Conditions for an energy difference from 2-RDM bounds: 6 electrons in 5 orbitals of thietane with its S–C4 bond stretched to 2.20 Å

Thietane (C₃H₆S, SMILES C1CSC1, with its heavy atoms numbered from the left), with its S–C4 bond stretched from 1.83 to 2.20 Å. Bond lengths in Å: C4–H9 1.08. We keep 6 electrons in 5 atom-centred combinations of RHF/6-31G orbitals, and freeze the other 34. They are 1 = sp(C4→H9), 2 = s(H9), 3 = p(S→C4), 4 = p(C4→S), 5 = p(S).

H = Σ h_pq E_pq + ½ Σ (pq|rs)(E_pq E_rs − δ_qr E_ps), where E_pq = a_p†a_q + b_p†b_q, and a and b annihilate up and down electrons. Our bounds are for this finite model, defined by these rounded integrals, with h_pq = h_qp, (pq|rs) = (qp|rs) = (rs|pq) and all others zero. Repulsion integrals under 2 were replaced by their mean field. All energies are in millihartree.
h11 = −2233, h22 = −1820, h33 = −2092, h44 = −2171, h55 = −1916, h12 = −443, h13 = −26, h14 = −138, h15 = 22, h23 = −21, h24 = −38, h34 = −167, h35 = 15, h45 = 6
(11|11) = 807, (11|22) = 499, (11|33) = 264, (11|44) = 618, (11|55) = 218, (22|22) = 825, (22|33) = 211, (22|44) = 376, (22|55) = 187, (33|33) = 521, (33|44) = 310, (33|55) = 431, (44|44) = 654, (44|55) = 246, (55|55) = 465
(12|12) = 14, (13|13) = 2, (14|14) = 68, (24|24) = 5, (34|34) = 9, (35|35) = 33
(11|12) = 4, (11|13) = 6, (11|14) = 13, (11|15) = 12, (11|24) = 4, (11|34) = −15, (11|35) = −4, (11|45) = −3, (22|12) = 25, (22|13) = 6, (22|14) = 10, (22|15) = 5, (22|23) = −4, (22|24) = −12, (22|35) = −10, (22|45) = −5, (33|13) = −3, (33|14) = 24, (33|15) = −3, (33|24) = 9, (33|34) = 10, (44|12) = −13, (44|13) = 4, (44|14) = 27, (44|15) = 4, (44|24) = 10, (44|34) = −2, (55|13) = −4, (55|14) = 16, (55|15) = −2, (55|24) = 7
(12|14) = 2, (12|24) = −2, (12|34) = 2, (12|35) = −2, (13|14) = −5, (13|35) = −2, (14|34) = 6, (14|35) = −5, (15|34) = −2

Let Δ be the energy of the lowest triplet with 6 electrons less that of the lowest singlet with 6, which is a spin gap within these orbitals. The difference of two lower bounds only estimates Δ. A rigorous window takes each lower bound against the other state's upper bound, so its width is the sum of the two gaps. Which conditions narrow it? The variational 2-RDM (two-electron reduced density matrix) lower bound, or bootstrap, is a semidefinite program. Its unknowns are the one- and two-body moments (expectation values), and it minimizes ⟨H⟩ under conditions that the true state meets. The moments that it finds, the minimizer, need not be those of any state. They can be taken real, and averaged over spin rotations. For an open shell, averaging over rotations makes the program smaller but the bound weaker. We start with the sum rules ⟨N⟩ = 6, ⟨E_pq N⟩ = 6⟨E_pq⟩ and ⟨S²⟩ = 0 for the singlet, or ⟨N⟩ = 6, ⟨E_pq N⟩ = 6⟨E_pq⟩ and ⟨S²⟩ = 2 for the triplet, and with ⟨O†O⟩ ≥ 0 for every O that removes two electrons (the P condition), adds two (Q) or moves one (G). At each step we try further conditions, going on to larger ones, up to a limit, if none gains much. We shortlist them by their results, and from that list keep for both states the cheapest that narrows the window at least half as much as the best. Where a cost differs between the states we give the larger.

For orbital 1, say, α1 = a1†a1, β1 = b1†b1, α1′ = 1 − α1, n1 = E11, m1 = 2 − n1, q1 = n1 − 1, S1 is its spin, and s1 projects on single occupation. Numbers are computed in floating point unless they are called proved. Proved bounds are rounded outwards. Unproved energies and gains can be off by 1 in their last digit, as we round them so that they add up. Working uses the printed numbers, an expectation value given without working uses the unrounded moments, and a 0 may be a small number rounded.

The upper bounds come from trial states. Their main configurations are given as the number of electrons in each orbital, with their weights rounded down.
With 6 electrons, the lowest singlet eigenvector is at −8280.707, with 11112 37.9%, 20112 17.4%, 11202 13.6%, 02112 9.8%, 20202 7.9%, 11022 5.8%.
With 6 electrons, the lowest triplet eigenvector is at −8111.864, with 11211 48.8%, 20211 20.5%, 02211 13.9%, 11121 8.4%, 20121 3.0%, 02121 2.9%.
They put Δ at 168.843.

Step 1. P, Q and G leave gaps of 1.533 and 5.083. So the difference of the two lower bounds has an error of −3.550, and the window on Δ has width 6.616.

We look at the singlet. We show a few of the moments, rounded, in units of 10⁻⁴. We mostly pick ones that differ a lot from the trial state's, or that a test below depends on.
moment | meaning | trial state | minimizer
S1·S3 | spin correlation of sp(C4→H9) and p(S→C4) | −161 | −223
S1·S4 | spin correlation of sp(C4→H9) and p(C4→S) | 151 | 221
S2·S3 | spin correlation of s(H9) and p(S→C4) | 149 | 217
S2·S4 | spin correlation of s(H9) and p(C4→S) | −161 | −223
S3·S4 | spin correlation of p(S→C4) and p(C4→S) | −4896 | −4924
E41² | a pair from sp(C4→H9) to p(C4→S) | −103 | −118
E31E41 | electrons from sp(C4→H9) to p(S→C4) and from sp(C4→H9) to p(C4→S) | 80 | 232
Against the trial state, the minimizer changes the terms of H that move no electrons by −3.22. Among the others, it saves most on moving two electrons from sp(C4→H9) to p(S→C4) and p(C4→S) (−0.15), then a pair from sp(C4→H9) to p(C4→S) (−0.10).

To find the numbered tests, we scan thousands of simple inequalities at the minimizer, and pick a few that it breaks, favouring short ones with a large estimated gain.

Erdahl's T2 condition is ⟨O†O + OO†⟩ ≥ 0 for any sum O of products of a creator followed by two annihilators. The three-body terms cancel.
(1) This tests the amplitude for moving two electrons from s(H9) and p(S→C4) to sp(C4→H9) and p(C4→S) with the T2 operators u = b4†a3a4, v = b1†a1a3 and w = b2†a1a4, writing (u,v) for ⟨u†v + vu†⟩.
(u,u) = ⟨α3α4β4′ + α3′α4′β4⟩ = ⟨½ s4 + ⅔ S3·S4⟩ = ½(6567) + ⅔(−4924) ≈ 0.8
(v,v) = ⟨α1β1′α3 + α1′β1α3′⟩ = ⟨½ s1 + ⅔ S1·S3⟩ = ½(5787) + ⅔(−223) ≈ 2745
(w,w) = ⟨α1β2′α4 + α1′β2α4′⟩ = ⟨¼ − ¼ q1q2 + ¼ q1q4 − ¼ q2q4 + ⅓ S1·S2 + ⅓ S1·S4 + ⅓ S2·S4⟩ = 2500 − ¼(−4193) + ¼(−511) − ¼(496) + ⅓(−4335) + ⅓(221) + ⅓(−223) ≈ 1851
(u,v) = ⟨a1†b4†b1a4⟩ = ⟨−⅔ S1·S4⟩ = −⅔(221) ≈ −147
(u,w) = ⟨−a1†b4†b2a3⟩ = ⟨−⅙ E12E43 − ⅓ E42E13⟩ = −⅙(8515) − ⅓(−4492) ≈ 78
(v,w) = ⟨−a4†b1†b2a3⟩ = ⟨−⅓ E12E43 − ⅙ E42E13⟩ = −⅓(8515) − ⅙(−4492) ≈ −2090
For O = 7u + v + w, (O,O) = 49(0.8) + 2745 + 1851 + 14(−147) + 14(78) + 2(−2090) ≈ −511, which is impossible. The trial state gives 103.

We look at the triplet.
moment | meaning | trial state | minimizer
q5 | excess electrons in p(S) | 199 | 499
s5 | p(S) singly occupied | 9790 | 9489
S1·S2 | spin correlation of sp(C4→H9) and s(H9) | −4343 | −4518
S2·S5 | spin correlation of s(H9) and p(S) | −67 | 43
E43 | an electron from p(S→C4) to p(C4→S) | 3491 | 3599
Against the trial state, the minimizer changes the terms of H that move no electrons by −8.81. Among the others, it saves most on moving an electron from p(S→C4) to p(C4→S) (−3.76).

(2) This tests the amplitude for moving an electron from sp(C4→H9) to p(S) with the T2 operators u = E51a2, v = E52a1 and w = n4a2.
(u,u) = ⟨½ + ½ q1q2 − ½ q1q5 − ½ q2q5 − 2 S1·S5⟩ = 2938
(v,v) = ⟨½ + ½ q1q2 − ½ q1q5 − ½ q2q5 − 2 S2·S5⟩ = 3017
(w,w) = ⟨2 + 2 q4 − s4⟩ = 14355
(u,v) = ⟨−¼ − ¼ q1q2 + ¼ q1q5 + ¼ q2q5 − S1·S2 + S1·S5 + S2·S5⟩ = 3092
(u,w) = ⟨E51 + E51q4⟩ = −952
(v,w) = ⟨−½ E51 − ½ E51q4⟩ = 476
For O = 8u − 8v + w, (O,O) = 64(2938) + 64(3017) + 14355 − 128(3092) + 16(−952) − 16(476) = −23149, which is impossible. The trial state gives 7956.

(3) An odd number of electrons in sp(C4→H9), s(H9) and p(S) leaves a net spin. With Y = q1 + q2 + q5 and T = S1 + S2 − S5, Y + 2Tz is odd, so its square is at least 1, and averaging over rotations gives 3Y² + 4T² ≥ 3.
⟨Y²⟩ = ⟨3 − s1 − s2 − s5 + 2 q1q2 + 2 q1q5 + 2 q2q5⟩ = 30000 − 6072 − 6085 − 9489 + 2(−3876) + 2(7) + 2(−89) = 438
⟨T²⟩ = ⟨¾ s1 + ¾ s2 + ¾ s5 + 2 S1·S2 − 2 S1·S5 − 2 S2·S5⟩ = ¾(6072) + ¾(6085) + ¾(9489) + 2(−4518) − 2(82) − 2(43) = 6948.5
⟨3Y² + 4T² − 3⟩ = 3(438) + 4(6948.5) − 30000 = −892, which is impossible. The trial state gives 169.

T1 is like T2, but for products of three annihilators. Braces limit O to some orbitals. Three sets in braces give the orbitals for each of O's three factors. Doublet or quartet limits O to that spin. We can ask that a few orbitals have a positive reduced density matrix, with only the electron numbers and spins that the other orbitals can complete. Its higher moments are new unknowns, shared with any other condition on those orbitals.
A condition's cost is its number of Lagrange multipliers: one for an equation or inequality, and r(r + 1)/2 for each spin block with r rows, which makes 1000 for P, Q and G. Its gain is the rise in the bound when we add it and solve again.
To search for good orbitals for a type of condition, we estimate the gains of many choices for one state, solve with up to three of the most promising, and list the best for that state. Other candidates may just take the orbitals of a numbered test. In all we solve with 18 conditions, and list 10.
condition | cost | singlet's gain | triplet's gain | error | width
(1) with any coefficients | 6 | 0.207 | 0.000 | −3.757 | 6.409
(3) for every choice of orbitals | 30 | 0.000 | 0.895 | −2.655 | 5.721
T1 on {1,2,4} | 37 | 0.198 | 1.168 | −2.580 | 5.250
quartet T2 on {1,2,4} | 45 | 0.274 | 0.054 | −3.770 | 6.288
quartet T1 | 55 | 0.000 | 0.000 | −3.550 | 6.616
T1 on {1}{1,2}{2,3,4,5} | 72 | 0.491 | 2.758 | −1.283 | 3.367
density matrix of {1,2,5} | 91 | 0.059 | 1.761 | −1.848 | 4.796
(1) for every choice of orbitals | 120 | 0.246 | 0.000 | −3.796 | 6.370
(2) for every choice of orbitals | 120 | 0.000 | 0.665 | −2.885 | 5.951
T1 on {1,2,4,5} | 220 | 0.664 | 2.752 | −1.462 | 3.200
We keep T1 on {1}{1,2}{2,3,4,5}, and the gaps become 1.042 and 2.325.

Step 2. The triplet has the larger gap.
moment | meaning | trial state | minimizer
q5 | excess electrons in p(S) | 199 | 379
s5 | p(S) singly occupied | 9790 | 9605
q1m3 | excess electrons in sp(C4→H9) times holes in p(S→C4) | 9 | −32
S2·S3 | spin correlation of s(H9) and p(S→C4) | −20 | 14
E51 | an electron from sp(C4→H9) to p(S) | −678 | −861

The negative eigenvalues of the whole T1 matrix, over spin orbitals, add up to −293 in those units, with most weight on products of the orbitals 123 (13%), 124 (12%), 125 (12%) and 344 (8%). Those of T2 add up to −1373, led by 4†12 (7%), 3†12 (4%), 1†14 (4%) and 1†12 (4%).

(4) This tests the amplitude for moving an electron from s(H9) to p(S) with the T2 operators u = E31a2, v = E32a1 and w = E31a5.
(u,u) = ⟨½ − ½ q1 − ½ q2 + ½ q1q2 + ½ q1m3 + ½ q2m3 − 2 S1·S3⟩ = 2911
(v,v) = ⟨½ − ½ q1 − ½ q2 + ½ q1q2 + ½ q1m3 + ½ q2m3 − 2 S2·S3⟩ = 2950
(w,w) = ⟨½ − ½ q1 − ½ q5 + ½ q1m3 + ½ q1q5 + ½ m3q5 − 2 S1·S3⟩ = 4563
(u,v) = ⟨−¼ + ¼ q1 + ¼ q2 − ¼ q1q2 − ¼ q1m3 − ¼ q2m3 − S1·S2 + S1·S3 + S2·S3⟩ = 2908
(u,w) = ⟨−½ E52 + ½ E52q1 + ½ E52m3⟩ = 287
(v,w) = ⟨½ E52 + ½ E12E51 − ½ E53E32⟩ = −412
For O = 6u − 6v − w, (O,O) = 36(2911) + 36(2950) + 4563 − 72(2908) − 12(287) + 12(−412) = −2205, which is impossible. The trial state gives 3651.

We solve with 13 conditions, and list 7.
condition | cost | singlet's gain | triplet's gain | error | width
(4) with any coefficients | 6 | 0.000 | 0.092 | −1.191 | 3.275
T2 on {3}†{1}{2,5} | 13 | 0.000 | 0.170 | −1.113 | 3.197
quartet T2 on {2,3,4} | 45 | 0.064 | 0.000 | −1.347 | 3.303
density matrix of {1,2,5} | 91 | 0.041 | 0.385 | −0.939 | 2.941
T1 on {1,2}{1,2}{2,3,4,5} | 111 | 0.079 | 0.178 | −1.184 | 3.110
quartet T2 on {1,2,5}†{1,3,4}{2,3,4} | 171 | 0.230 | 0.006 | −1.507 | 3.131
T1 on {1,2,3,4} | 220 | 0.488 | 0.683 | −1.088 | 2.196
We keep T1 on {1,2,3,4}, and the gaps become 0.554 and 1.642.

Step 3. The triplet has the larger gap.
moment | meaning | trial state | minimizer
s5 | p(S) singly occupied | 9790 | 9679
S1·S5 | spin correlation of sp(C4→H9) and p(S) | 79 | 31
S2·S5 | spin correlation of s(H9) and p(S) | −67 | −10
E43 | an electron from p(S→C4) to p(C4→S) | 3491 | 3504
E51 | an electron from sp(C4→H9) to p(S) | −678 | −850

T2′ extends T2 by letting each of its two squares add its own single annihilators, on any of the same orbitals, to O.
We solve with 24 conditions, and list 11.
condition | cost | singlet's gain | triplet's gain | error | width
T1 on {1,2,5} | 37 | 0.014 | 0.018 | −1.084 | 2.164
quartet T2 on {1,3,4} | 45 | 0.021 | 0.000 | −1.109 | 2.175
quartet T2 on {1,2,3} | 45 | 0.000 | 0.000 | −1.088 | 2.196
quartet T1 | 55 | 0.000 | 0.015 | −1.073 | 2.181
quartet T2 on {1,2,4}†{1,2,4}{2,4,5} | 171 | 0.040 | 0.004 | −1.124 | 2.152
T1 on {1,2,4,5} | 220 | 0.175 | 0.311 | −0.952 | 1.710
density matrices of {1,2,3}, {1,2,4}, {1,2,5} and {3,4,5} | 364 | 0.257 | 0.655 | −0.690 | 1.284
T2 on {2,3,4,5}†{1,2}{2,5} | 484 | 0.007 | 0.330 | −0.765 | 1.859
T2′ on {1,2,5} | 606 | 0.059 | 0.064 | −1.083 | 2.073
all of T1 | 875 | 0.435 | 0.868 | −0.655 | 0.893
T2′ on {2,4,5}†{1,2,5}{2,4,5} | 1446 | 0.220 | 0.659 | −0.649 | 1.317
We keep the density matrices of {1,2,3}, {1,2,4}, {1,2,5} and {3,4,5}, and the gaps become 0.297 and 0.987.

Step 4. The triplet has the larger gap.
moment | meaning | trial state | minimizer
S1·S5 | spin correlation of sp(C4→H9) and p(S) | 79 | 22
S2·S4 | spin correlation of s(H9) and p(C4→S) | −271 | −328
S2·S5 | spin correlation of s(H9) and p(S) | −67 | −6
E41 | an electron from sp(C4→H9) to p(C4→S) | 380 | 395
E51 | an electron from sp(C4→H9) to p(S) | −678 | −732

We solve with 7 conditions, and list 4.
condition | cost | singlet's gain | triplet's gain | error | width
quartet T1 | 55 | 0.000 | 0.026 | −0.664 | 1.258
quartet T2 on {1,2,4,5} | 300 | 0.007 | 0.012 | −0.685 | 1.265
density matrix of {1,2,4,5} | 475 | 0.161 | 0.727 | −0.124 | 0.396
all of T1 | 875 | 0.208 | 0.479 | −0.419 | 0.597
We keep the density matrix of {1,2,4,5}, and the gaps become 0.136 and 0.260.

For comparison, P, Q and G would leave 0.119 and 0.774 with all of T1 at a cost of 875, or 0.004 and 0.197 with all of T2′ at a cost of 10455.

For the member of the multiplet with Sz = S, which S₊ annihilates, instead of the average over rotations, P, Q and G alone would cost 2795 and leave an energy gap of 0.030 for the triplet.

For the conditions that we kept, the Lagrange multipliers write H as a constant plus terms with nonnegative expectation values (a sum-of-squares certificate, too long to print). Rounding them and the trial states, checking in exact arithmetic and rounding the result outwards proves −8280.844 ≤ E(singlet) ≤ −8280.707 and −8112.124 ≤ E(triplet) ≤ −8111.864.
So 168.583 ≤ Δ ≤ 168.980.